Bounds on the charge gap of [10]annulene in the Hubbard model

The molecule is C₁₀H₁₀, with the SMILES C1=CC=CC=CC=CC=C1. Its 10 carbons, numbered in that order, have one π orbital each, and the 10 bonds are 1–2–…–10 and 1–10. The Hamiltonian is H = −t Σ hᵢⱼ + U Σ nᵢ↑nᵢ↓, where hᵢⱼ = Σσ (c†ᵢσ cⱼσ + h.c.) hops along a bond. Here t = 1 and U = 1, so energies are in units of t.

E(N) is the lowest energy of this finite lattice model with N π electrons and any spin. We bound Δ = E(11) + E(9) − 2E(10), the model's ionization energy less its electron affinity.

Bounds are rounded outwards (lower ones down, upper ones up). Differences and percentages come from the printed numbers.

The Hückel levels are ±2, ±1.618 (twice) and ±0.618 (twice), so 10 free electrons close a shell below a gap of 1.236. The graph is bipartite, so particle–hole symmetry gives E(11) = E(9) + 1.

energy | N = 9 | N = 10 | N = 11 | second difference
free electrons | −12.326 | −12.944 | −12.326 | 1.236
least interaction energy | 0 | 0 | 1 | 1
best determinant found (upper bounds) | −10.334 | −10.444 | −9.334 | 1.220
Lanczos vector (upper bounds) | −10.491 | −10.614 | −9.491 | 1.246

The Lanczos vectors have spins 1/2, 0 and 1/2. To prove Δ > 0, lower bounds on E(9) and E(11) must add up to more than 2×(−10.614) = −21.228. For each N we minimize ⟨H⟩ over moments for which ⟨A†B⟩ is a positive semidefinite matrix and ⟨A†(Σnᵢ − N)⟩ = 0, averaging over the 20 permutations of the atoms that preserve H, and verify the dual solution in interval arithmetic. For N = 9 and 11 every multiplet has a member with total Sᶻ = ½, so that is fixed too. Rung 0 draws A and B from 1, cᵢσ, nᵢ, nᵢ↑nᵢ↓, cᵢ↑cᵢ↓ and the spins Sᵢ, and each later rung adds a family, all together with adjoints, spin-rotated images and i ↔ j.

rung | added | most moments | seconds | E(9) ≥ | E(10) ≥ | E(11) ≥ | Δ ≥ | Δ ≤
0 | – | 53 | 0.4 | −12.327 | −12.945 | −11.327 | −2.426 | 5.908
1 | nᵢ↓cᵢ↑ on the 10 atoms | 73 | 0.5 | −10.772 | −10.747 | −9.772 | 0.684 | 1.512
2 | Sᶻᵢcⱼ↑ + S⁻ᵢcⱼ↓ on the 10 bonds | 134 | 0.9 | −10.653 | −10.685 | −9.653 | 0.922 | 1.388
3 | Sᶻᵢcₖ↑ + S⁻ᵢcₖ↓ on the 10 pairs i, k two bonds apart | 231 | 2.1 | −10.605 | −10.662 | −9.605 | 1.018 | 1.342
4 | nᵢcⱼ↑ on the 10 bonds | 347 | 4.5 | −10.592 | −10.655 | −9.592 | 1.044 | 1.328
5 | c†ⱼ↓cᵢ↑cᵢ↓ on the 10 bonds | 489 | 7.3 | −10.564 | −10.635 | −9.564 | 1.100 | 1.288
6 | c†ᵢσ cⱼσ′ and cᵢσ cⱼσ′ on the 10 bonds | 572 | 9.8 | −10.562 | −10.635 | −9.562 | 1.104 | 1.288
7 | the spin-½ parts of c†cc, one factor per atom, on the 10 connected triples | 1134 | 66 | −10.529 | −10.625 | −9.529 | 1.170 | 1.268

Rung 1 is the first to prove Δ > 0. By the last, 10 electrons are favoured over both 9 and 11 for every chemical potential between −10.614 + 10.529 = −0.085 and −9.529 + 10.614 = 1.085. The last brackets on the three energies are 0.038, 0.011 and 0.038 wide, which makes that on Δ 0.098 wide, or 7.9% of the trial states' |Δ|.

Rung 7 gives these bounds when it is told less about the sector.

rung 7 with | E(9) ≥ | E(10) ≥ | E(11) ≥ | Δ ≥ | Δ ≤
no condition on Sᶻ | −10.573 | −10.625 | −9.573 | 1.082 | 1.268
only ⟨Σnᵢ⟩ = N | −10.573 | −10.625 | −9.573 | 1.082 | 1.268

These are some of the last rung's uncertified moments, with the symmetry-averaged trial states' in brackets.

moment | N = 9 | N = 10 | N = 11
⟨n₁⟩ | 0.900 (0.900) | 1.000 (1.000) | 1.100 (1.100)
Σ⟨nᵢ↑nᵢ↓⟩ | 1.604 (1.671) | 2.135 (2.157) | 2.604 (2.671)

For other values of U rung 7 gives:

U | E(9) | E(10) | E(11) | Δ ≥ | trial Δ | Δ ≤
2 | [−9.102, −8.982] | [−8.692, −8.638] | [−7.102, −6.982] | 1.072 | 1.312 | 1.420
4 | [−7.132, −6.853] | [−6.000, −5.834] | [−3.132, −2.853] | 1.404 | 1.962 | 2.294
8 | [−5.141, −4.803] | [−3.484, −3.314] | [2.859, 3.197] | 4.346 | 5.022 | 5.362
16 | [−3.697, −3.459] | [−1.831, −1.727] | [12.303, 12.541] | 12.060 | 12.536 | 12.744